A ground-state mean from energy bounds: a multi-spin Ising model in a transverse field on a strip of three triangles

Each site has a spin ½ with Pauli matrices X, Y, Z, and a string is a product of these. Enclose ⟨O⟩ in any ground state, for
  (a) H = 3Z₁Z₂Z₃ − 2Z₂Z₃Z₄ + 3Z₃Z₄Z₅ − 4X₁ − 3X₂ − 4X₃ − 3X₄ − 4X₅
    O = −Z₁Z₂Z₃ + Z₂Z₃Z₄ − Z₃Z₄Z₅
  (b) H = 2Z₁Z₂Z₃ + 2Z₂Z₃Z₄ + 2Z₃Z₄Z₅ − 2X₁ − X₂ − X₃ − X₄ − 2X₅
    O = −Z₂Z₃Z₄
  (c) H = Z₁Z₂Z₃ + Z₂Z₃Z₄ + Z₃Z₄Z₅ − 3X₁ − X₂ − X₃ − X₄ − 3X₅
    O = −Z₃Z₄Z₅

Bounds are rounded outwards (lower ones down, upper ones up). Percentages come from the rounded numbers as printed.

(a) For an upper bound, start from the state with X₁ = X₂ = X₃ = X₄ = X₅ = 1. With c = cos θ and s = sin θ, U = exp(iθG/2) has U†PU = cP + i·sPG if P anticommutes with G. Apply U in turn for
  G = Y₁Z₂Z₃, c₁ = 24/25, s₁ = −7/25
  G = Z₃Z₄Y₅, c₂ = 24/25, s₂ = −7/25
  G = Z₂Z₃Y₄, c₃ = 40/41, s₃ = 9/41
Only products of the fixed strings have nonzero means in the starting state, so ⟨Z₁Z₂Z₃⟩ = s₁ = −7/25, ⟨Z₂Z₃Z₄⟩ = c₂s₃ = 216/1025, ⟨Z₃Z₄Z₅⟩ = s₂c₃ = −56/205, ⟨X₁⟩ = c₁ = 24/25, ⟨X₂⟩ = c₁c₃ = 192/205, ⟨X₃⟩ = c₁c₂c₃ = 4608/5125, ⟨X₄⟩ = c₂c₃ = 192/205, ⟨X₅⟩ = c₂ = 24/25. This gives ⟨H⟩ = 3·(−7/25) − 2·(216/1025) + 3·(−56/205) − 4·(24/25) − 3·(192/205) − 4·(4608/5125) − 3·(192/205) − 4·(24/25) ≤ −18.9769.

If K = H + λO has ⟨K⟩ ≥ L in every state, then in a ground state λ⟨O⟩ is at least L minus the trial energy.

For λ = 2, K = Z₁Z₂Z₃ + Z₃Z₄Z₅ − 4X₁ − 3X₂ − 4X₃ − 3X₄ − 4X₅. On any set of mutually anticommuting strings P, Σ⟨P⟩² ≤ 1, because the operator Σ⟨P⟩P has the mean Σ⟨P⟩² and squares to that same number. These inequalities can be added with weights. The weighted sets
  4 × {Z₁Z₂Z₃, X₁}
  3 × {Z₁Z₂Z₃, X₂}
  2 × {Z₁Z₂Z₃, X₃}
  2 × {Z₃Z₄Z₅, X₃}
  3 × {Z₃Z₄Z₅, X₄}
  4 × {Z₃Z₄Z₅, X₅}
add up to 9⟨Z₁Z₂Z₃⟩² + 9⟨Z₃Z₄Z₅⟩² + 4⟨X₁⟩² + 3⟨X₂⟩² + 4⟨X₃⟩² + 3⟨X₄⟩² + 4⟨X₅⟩² ≤ 18. By Cauchy–Schwarz, with each squared coupling divided by its coefficient in that sum,
  ⟨K⟩² ≤ 18·(1/9 + 1/9 + 16/4 + 9/3 + 16/4 + 9/3 + 16/4) = 328,
so ⟨O⟩ ≥ (−√328 + 18.9769)/2 ≥ 0.433.

For λ = −2, K = 5Z₁Z₂Z₃ − 4Z₂Z₃Z₄ + 5Z₃Z₄Z₅ − 4X₁ − 3X₂ − 4X₃ − 3X₄ − 4X₅. The weighted sets
  4 × {Z₁Z₂Z₃, X₁}
  2 × {Z₁Z₂Z₃, X₃}
  3 × {Z₂Z₃Z₄, X₂}
  2 × {Z₂Z₃Z₄, X₄}
  2 × {Z₃Z₄Z₅, X₃}
  1 × {Z₃Z₄Z₅, X₄}
  4 × {Z₃Z₄Z₅, X₅}
add up to 6⟨Z₁Z₂Z₃⟩² + 5⟨Z₂Z₃Z₄⟩² + 7⟨Z₃Z₄Z₅⟩² + 4⟨X₁⟩² + 3⟨X₂⟩² + 4⟨X₃⟩² + 3⟨X₄⟩² + 4⟨X₅⟩² ≤ 18. By Cauchy–Schwarz,
  ⟨K⟩² ≤ 18·(25/6 + 16/5 + 25/7 + 16/4 + 9/3 + 16/4 + 9/3 + 16/4) = 18231/35,
so ⟨O⟩ ≤ (√(18231/35) − 18.9769)/2 ≤ 1.924.

Hence 0.433 ≤ ⟨O⟩ ≤ 1.924, which is 25% of [−3, 3]. Numerically (uncertified) ⟨O⟩ ≈ 0.783.

(b) For an upper bound, start from the state with X₁ = X₂ = X₃ = X₄ = X₅ = 1. Apply U in turn for
  G = Z₂Z₃Y₄, c₁ = 4/5, s₁ = −3/5
  G = Z₃Z₄Y₅, c₂ = 15/17, s₂ = −8/17
  G = Y₁Z₂Z₃, c₃ = 15/17, s₃ = −8/17
Then ⟨Z₁Z₂Z₃⟩ = s₃ = −8/17, ⟨Z₂Z₃Z₄⟩ = s₁ = −3/5, ⟨Z₃Z₄Z₅⟩ = s₂ = −8/17, ⟨X₁⟩ = c₃ = 15/17, ⟨X₂⟩ = c₁c₃ = 12/17, ⟨X₃⟩ = c₁c₂c₃ = 180/289, ⟨X₄⟩ = c₁c₂ = 12/17, ⟨X₅⟩ = c₂ = 15/17. This gives ⟨H⟩ = 2·(−8/17) + 2·(−3/5) + 2·(−8/17) − 2·(15/17) − 12/17 − 180/289 − 12/17 − 2·(15/17) ≤ −8.6463.

For λ = 2, K = 2Z₁Z₂Z₃ + 2Z₃Z₄Z₅ − 2X₁ − X₂ − X₃ − X₄ − 2X₅. The weighted sets
  4 × {Z₁Z₂Z₃, X₁}
  2 × {Z₁Z₂Z₃, X₂}
  1 × {Z₁Z₂Z₃, X₃}
  1 × {Z₃Z₄Z₅, X₃}
  2 × {Z₃Z₄Z₅, X₄}
  4 × {Z₃Z₄Z₅, X₅}
add up to 7⟨Z₁Z₂Z₃⟩² + 7⟨Z₃Z₄Z₅⟩² + 4⟨X₁⟩² + 2⟨X₂⟩² + 2⟨X₃⟩² + 2⟨X₄⟩² + 4⟨X₅⟩² ≤ 14. By Cauchy–Schwarz,
  ⟨K⟩² ≤ 14·(4/7 + 4/7 + 4/4 + 1/2 + 1/2 + 1/2 + 4/4) = 65,
so ⟨O⟩ ≥ (−√65 + 8.6463)/2 ≥ 0.292.

For λ = −4, K = 2Z₁Z₂Z₃ + 6Z₂Z₃Z₄ + 2Z₃Z₄Z₅ − 2X₁ − X₂ − X₃ − X₄ − 2X₅. The weighted sets
  4 × {Z₁Z₂Z₃, X₁}
  3 × {Z₂Z₃Z₄, X₂}
  3 × {Z₂Z₃Z₄, X₃}
  3 × {Z₂Z₃Z₄, X₄}
  4 × {Z₃Z₄Z₅, X₅}
add up to 4⟨Z₁Z₂Z₃⟩² + 9⟨Z₂Z₃Z₄⟩² + 4⟨Z₃Z₄Z₅⟩² + 4⟨X₁⟩² + 3⟨X₂⟩² + 3⟨X₃⟩² + 3⟨X₄⟩² + 4⟨X₅⟩² ≤ 17. By Cauchy–Schwarz,
  ⟨K⟩² ≤ 17·(4/4 + 36/9 + 4/4 + 4/4 + 1/3 + 1/3 + 1/3 + 4/4) = 153,
so ⟨O⟩ ≤ (√153 − 8.6463)/4 ≤ 0.931.

Hence 0.292 ≤ ⟨O⟩ ≤ 0.931, which is 32% of [−1, 1]. Numerically ⟨O⟩ ≈ 0.673.

(c) For an upper bound, start from the state with X₁ = X₂ = X₃ = X₄ = X₅ = 1. Apply U in turn for
  G = Y₂Z₃Z₄, c₁ = 24/25, s₁ = −7/25
  G = Z₃Z₄Y₅, c₂ = 40/41, s₂ = −9/41
  G = Y₁Z₂Z₃, c₃ = 40/41, s₃ = −9/41
Then ⟨Z₁Z₂Z₃⟩ = s₃ = −9/41, ⟨Z₂Z₃Z₄⟩ = s₁ = −7/25, ⟨Z₃Z₄Z₅⟩ = s₂ = −9/41, ⟨X₁⟩ = c₃ = 40/41, ⟨X₂⟩ = c₁c₃ = 192/205, ⟨X₃⟩ = c₁c₂c₃ = 1536/1681, ⟨X₄⟩ = c₁c₂ = 192/205, ⟨X₅⟩ = c₂ = 40/41. This gives ⟨H⟩ = −9/41 − 7/25 − 9/41 − 3·(40/41) − 192/205 − 1536/1681 − 192/205 − 3·(40/41) ≤ −9.3595.

For λ = 1, K = Z₁Z₂Z₃ + Z₂Z₃Z₄ − 3X₁ − X₂ − X₃ − X₄ − 3X₅. The weighted sets
  3 × {Z₁Z₂Z₃, X₁}
  1 × {Z₂Z₃Z₄, X₂}
  1 × {Z₂Z₃Z₄, X₃}
  1 × {Z₂Z₃Z₄, X₄}
  3 × {X₅}
add up to 3⟨Z₁Z₂Z₃⟩² + 3⟨Z₂Z₃Z₄⟩² + 3⟨X₁⟩² + ⟨X₂⟩² + ⟨X₃⟩² + ⟨X₄⟩² + 3⟨X₅⟩² ≤ 9. By Cauchy–Schwarz,
  ⟨K⟩² ≤ 9·(1/3 + 1/3 + 9/3 + 1 + 1 + 1 + 9/3) = 87,
so ⟨O⟩ ≥ (−√87 + 9.3595) ≥ 0.032.

For λ = −2, K = Z₁Z₂Z₃ + Z₂Z₃Z₄ + 3Z₃Z₄Z₅ − 3X₁ − X₂ − X₃ − X₄ − 3X₅. The weighted sets
  5 × {Z₁Z₂Z₃, X₁}
  2 × {Z₂Z₃Z₄, X₂}
  1 × {Z₂Z₃Z₄, X₄}
  2 × {Z₃Z₄Z₅, X₃}
  1 × {Z₃Z₄Z₅, X₄}
  6 × {Z₃Z₄Z₅, X₅}
add up to 5⟨Z₁Z₂Z₃⟩² + 3⟨Z₂Z₃Z₄⟩² + 9⟨Z₃Z₄Z₅⟩² + 5⟨X₁⟩² + 2⟨X₂⟩² + 2⟨X₃⟩² + 2⟨X₄⟩² + 6⟨X₅⟩² ≤ 17. By Cauchy–Schwarz,
  ⟨K⟩² ≤ 17·(1/5 + 1/3 + 9/9 + 9/5 + 1/2 + 1/2 + 1/2 + 9/6) = 323/3,
so ⟨O⟩ ≤ (√(323/3) − 9.3595)/2 ≤ 0.509.

Hence 0.032 ≤ ⟨O⟩ ≤ 0.509, which is 24% of [−1, 1]. Numerically ⟨O⟩ ≈ 0.205.